Casimir bounds for spins 1/2 and 5/2 on an octagonal bipyramid

Sites 1…8 have spin s = 1/2; sites 9, 10 have spin s = 5/2. H = Σ J Sᵢ·Sⱼ over 24 bonds:
J = 4 on 1–2, 1–8, 2–3, 3–4, 4–5, 5–6, 6–7, 7–8
J = 3 on 1–9, 1–10, 2–9, 2–10, 3–9, 3–10, 4–9, 4–10, 5–9, 5–10, 6–9, 6–10, 7–9, 7–10, 8–9, 8–10
Bound E₀, the lowest of its 9216 energies, by splitting H into solvable pieces.

Bounds are rounded outwards (lower ones down, upper ones up). Gaps come from the printed bounds.

If H is a sum of pieces, E₀ is at least the sum of their lowest eigenvalues. S(A) sums the spins on the sites A, so S(A)² = Σ s(s+1) + 2Σ Sᵢ·Sⱼ. Two such spins of sizes a and b, coupled to c (written a ⊗ b → c), have S(A)·S(B) = [c(c+1) − a(a+1) − b(b+1)]/2. Images are under the 32 symmetries generated by (2 8)(3 7)(4 6), (9 10) and (1 2 3 4 5 6 7 8).

Minimizing each bond, E₀ ≥ −8×4×(1/2)×(1/2 + 1) − 16×3×(1/2)×(5/2 + 1) = −108. That would need S₁·S(2,8,9,10) = −2×0.75 − 2×1.75 = −5, below its minimum −3.5.

A star is a site with some of its neighbours. A linear program shares the couplings among stars:
  S₁·S(2,8,9,10) ≥ −(1/2)×(6 + 1) = −3.5 [8 images]
  S₁·S(2,9,10) ≥ −(1/2)×(11/2 + 1) = −3.25 [16 images]
Pairs in several pieces get their full J: 4×1 = 4 on 1–2; 3×1 = 3 on 1–9 (and pairs equivalent by symmetry). So E₀ ≥ −8×3.5 − 16×3.25 = −80. Triangles such as S(1,2,9)² gain nothing. Bicliques such as S(9,10)·S(1…8) gain nothing.

S(A)², S(B)² and S(A)·S(B) commute, so mixed pieces are solvable too, bonded or not:
  1.5 S(1,2)·S(9,10) + 2 S(1,2)² is least at 1 ⊗ 5 → 4: 1.5×(−6) + 2×2 = −5 [8 images]
Pairs in several pieces get their full J: 2×1.5 = 3 on 1–9 (and pairs equivalent by symmetry). Subtract the squares' s(s+1) terms, 32×0.75 = 24. So E₀ ≥ −8×5 − 24 = −64.

Any state's mean energy bounds E₀ from above. A collinear state with 9, 10 down frustrates 1–2, 1–8, 2–3, 3–4, 4–5, 5–6, 6–7, 7–8 and gives −16×3.75 + 8×1 = −52. In a coupled state Sᵢ acts as gᵢS(A) (projection theorem), with g = 1 at first. Joining A to B adds the energy K times the product S(A)·S(B), where K = Σ J gᵢgⱼ over the bonds between them:
  Align S(1…8) to 4: g = 1/8, inner bonds 8×4×0.25 = 8.
  Align S(9,10) to 5: g = 1/2.
  S(1…8) with S(9,10), 4 ⊗ 5 → 1: product (2 − 20 − 30)/2 = −24, K = 16×3×(1/8)×(1/2) = 3, energy −72.
So E₀ ≤ 8 − 72 = −64, with S = 1.

method | certified E₀ | relative gap to −64.000
24 bonds | ≥ −108.000 | 69%
+ 582 stars | ≥ −80.000 | 25%
+ 16 triangles | ≥ −80.000 | 25%
+ 271 bicliques | ≥ −80.000 | 25%
8 pieces as above | ≥ −64.000 | 0
SDP, ⟨O†O⟩ ≥ 0 for O linear in the spins (6 moments, <0.1 s) | ≥ −98.964 | 55%
SDP, O quadratic (54 moments, 0.1 s) | ≥ −64.0001 | <0.001%
collinear | ≤ −52.000 | 19%
coupled | ≤ −64.000 | 0

The bounds meet: E₀ = −64 exactly, and the coupled state minimizes every piece of the last split at once.